Bose–Bose mixture on the square lattice with diagonals at filling 1/2 + 1/2

Each site of the infinite square lattice with diagonals (both diagonals of every square are bonds) holds any number of bosons a and b, with n = n_a + n_b. A site has 4 side bonds and 4 diagonal bonds.
H = −Σ_side K_ij − ½ Σ_diagonal K_ij + Σ u_i, with K_ij = a_i†a_j + b_i†b_j + h.c. and u = 20n_a(n_a − 1) + 20n_b(n_b − 1) + 60n_a n_b.
Bound e, the lowest energy per site at mean density ⟨n_a⟩ = 1/2 and ⟨n_b⟩ = 1/2.

Bounds and percentage ranges are rounded outwards (lower ends down, upper ends up). Gaps and other percentages come from the printed numbers.

Anderson's bound writes H as a sum of overlapping cluster Hamiltonians h, each at least its lowest level. A chemical potential handles the density: replacing u by v = u − 3n shifts e by −3. Each h conserves N = Σ n, so small N can be diagonalized (levels at or near the minimum are rounded down, to certified floors). For the tail of large N, h is bounded by a sum of one-site floors, since ±K_ij ≤ n_i + n_j, and minimizing over the composition gives u ≥ 20n² − 20n.
A side bond has h = −K₁₂ + (1/6)(v₁ + v₂). On |a, b⟩, |ab, 0⟩ (symmetrized) it is [−1, −2; −2, 9]. For N = 0…2 the lowest levels, with their (N_a, N_b), are 0, −1.5 (1, 0), −1.554 (2, 0). For whole n the floor is (10/3)n² − (29/6)n ≥ 5n − 6.5 on each end, so h ≥ 5N − 13, which is at least 2 from N = 3 on.
A diagonal bond has 1/2 times the h of a side bond.
So e ≥ 3 + 2 × (−1.554) + 2 × (−0.777) ≥ −1.662.

Trial states bound e from above. The best Gutzwiller product of one-site states that was found without phase separation has n = 1. On-site energy 0 and hopping 0 give e ≤ 0.000. Products of clusters of 2 sites, holding 1/4 of the side bonds, give −0.049. Those of 3 sites, holding 1/3 of the side bonds and 1/6 of the diagonal bonds, give −0.078. A pair gas starts from n = 1 everywhere, each boson in the same superposition, with energy 0. Exciting a bond to the normalized first-order correction to its two sites costs Δ = 600/13, with matrix element τ = 1.9612 and 0.98058 on side and diagonal bonds. Let ψ be the square root of a distribution that excites disjoint bonds with weight y² each, y = 0.042 and 0.021. As ψ ≥ 0 and no off-diagonal element of H is positive, other hops can be dropped, and a bond that is excited with probability w adds at most w(Δ − 2τ/y). The monomer–dimer recursion gives w ≥ 0.0017365 and 0.00043356. With 2 and 2 bonds per site that adds at most −0.20501, so e ≤ −0.205. Separating the species, each at density 1, in a Mott state dressed with particle–hole pairs, gives 1/2 × (−0.244) + 1/2 × (−0.244), or e ≤ −0.244.

In the table, a cluster's bonds first have equal weights within a class, each with its share of its ends. Then each u, n_a, n_b and bond gets its own weight. The chemical potential is optimized for every entry. Sectors up to the listed N are certified one by one, on symmetric states, which hold the lowest level by Perron–Frobenius. A 4-clique is four mutually bonded sites, and also counts as two triangles on one bond. Gaps from the reweighted bounds to −0.244 are relative to T = 0.478, the size of the retained hopping energy in the phase-separated state.
clusters | sites | N ≤ | states in the largest sector | e ≥ (equal) | e ≥ (reweighted) | gap | seconds
bonds | 2, 2 | 18 | 50 | −1.662 | −1.662 | 297% | 1
pairs of adjacent bonds of one class | 3, 3 | 6 | 52 | −1.189 | −1.067 | 172% | 0.4
triangles | 3 | 6 | 52 | −1.067 | −1.067 | 172% | 0.1
4-cliques | 4 | 8 | 177 | −0.802 | −0.802 | 117% | 0.2
two triangles on one bond | 4, 4, 4 | 8 | 653 | −0.833 | −0.802 | 117% | 3

At the optimum the 4-site cluster has N = 4. Thus −0.802 ≤ e ≤ −0.244, and the Gutzwiller bound is too high by 51% to 168% of T.

With the hopping scaled by s, using reweighted 4-cliques:
s | e ≥ | Gutzwiller e ≤
1/4 | −0.041 | 0.000
1/2 | −0.175 | 0.000
3/4 | −0.423 | 0.000
5/4 | −1.324 | 0.000
3/2 | −1.989 | −0.082
2 | −3.697 | −1.050
As e is concave in s, the true hopping energy at s = 1 is at least (−3.697 + 0.244)/1 = −3.453 and at most (−0.244 + 0.041)/0.75 < −0.270.